Two unequal rooms joined by one door

The hard box 0 < x < 17, 0 < y < 12 has a thin hard wall at x = 11, open for 2 < y < 4. Bound the lowest levels of the continuum −∇².

Bounds, including those on the lowest level's shift, are rounded outwards (lower ones down, upper ones up). Gaps, percentages and the shift come from the printed numbers.

Without the wall, the first levels are 433π²/41616 = 0.1027 and 865π²/41616 = 0.2051. With the door shut, the first is 265π²/17424 = 0.150105898. At energy E, the mode sin qy with q = mπ/12 has κ = √(q² − E), and with unit value at the wall and zero at both ends, its slope drops there by D = κ(coth 11κ + coth 6κ).

Weinstein's method lowers the levels by relaxing ψ = 0 on the wall to the single condition ∫gψ dy = 0. Take g = 1 on (0, 1.75), 7 on (1.75, 2), 12 on (4, 4.25) and 2 on (4.25, 12), so that G = ∫g sin qy dy = [1 + 6 cos(7q/4) − 7 cos(2q) + 12 cos(4q) − 10 cos(17q/4) − 2 cos(12q)]/q. At E = 0.147:

m | κ | D | G | G²/D ≤
1 | 0.280109i | −4.663 | 14.882 | −47.49
2 | 0.3566 | 0.7235 | −1.451 | 2.92
3 | 0.6855 | 1.371 | 2.519 | 4.63
4 | 0.9745 | 1.949 | −2.354 | 2.85
5 | 1.2516 | 2.503 | 2.741 | 3.01
6 | 1.5233 | 3.047 | 2.049 | 1.38
7 | 1.792 | 3.584 | 4.595 | 5.90
8 | 2.059 | 4.118 | −0.017 | 0.01
9 | 2.325 | 4.650 | −1.706 | 0.63
10 | 2.590 | 5.180 | −4.808 | 4.47

The later terms add at most 12.23, for a total of at most −9.46. A negative total means that the constraint removes the one level below E, so λ₁ ≥ 0.147. From above, let ψ solve −∇²ψ = Eψ in each room. Across the door it is piecewise linear, with 0 at the ends and 5 at 2.5, 6 at 3 and 6 at 3.5. Its transform is F = [−10 sin(2q) + 8 sin(5q/2) + 2 sin(3q) + 12 sin(7q/2) − 12 sin(4q)]/q². At E = 0.15:

m | κ | D | F | F²D ≤
1 | 0.28541388i | −139.95 | 6.0147 | −5062
2 | 0.35236 | 0.7154 | 8.265 | 49
3 | 0.6833 | 1.367 | 5.508 | 42
4 | 0.9729 | 1.946 | −0.244 | 1
5 | 1.2504 | 2.501 | −5.231 | 69
6 | 1.5223 | 3.045 | −6.542 | 131
7 | 1.791 | 3.582 | −3.922 | 56
8 | 2.0583 | 4.117 | 0.395 | 1
9 | 2.324 | 4.648 | 3.5015 | 57
10 | 2.589 | 5.178 | 3.827 | 76

The later terms add at most 112, for a total of at most −4468. This has the sign of ∫|∇ψ|² − Eψ², so λ₁ ≤ 0.15. With several functions of each kind the sums become matrices, whose negative eigenvalues count the levels. The first row below starts afresh, with a constant g on each piece of wall and a single hat function in each door, and later rows subdivide these, most finely near the wall's tips.

functions g, ψ | λ₁ | λ₂ | λ₃ | λ₄ | λ₁'s gap/shift | time
2, 1 | 0.1461 to 0.1494 | 0.292 to 0.338 | 0.3485 to 0.3546 | 0.3836 to 0.3919 | 316% | 0.1 s
8, 5 | 0.14880 to 0.14913 | 0.3324 to 0.3349 | 0.3524 to 0.3544 | 0.3900 to 0.3911 | 32% | 0.1 s
15, 9 | 0.149021 to 0.149078 | 0.3339 to 0.3344 | 0.3540 to 0.3543 | 0.3906 to 0.3909 | 5.5% | 0.1 s
30, 19 | 0.1490559 to 0.1490619 | 0.3341 to 0.3343 | 0.3542 to 0.3543 | 0.3907 to 0.3909 | 0.58% | 0.3 s

The shift of λ₁ from the shut room is 0.001043 to 0.001050, and the table divides by the first. That is 2.2% of what removing the wall would give, with 17% of it open.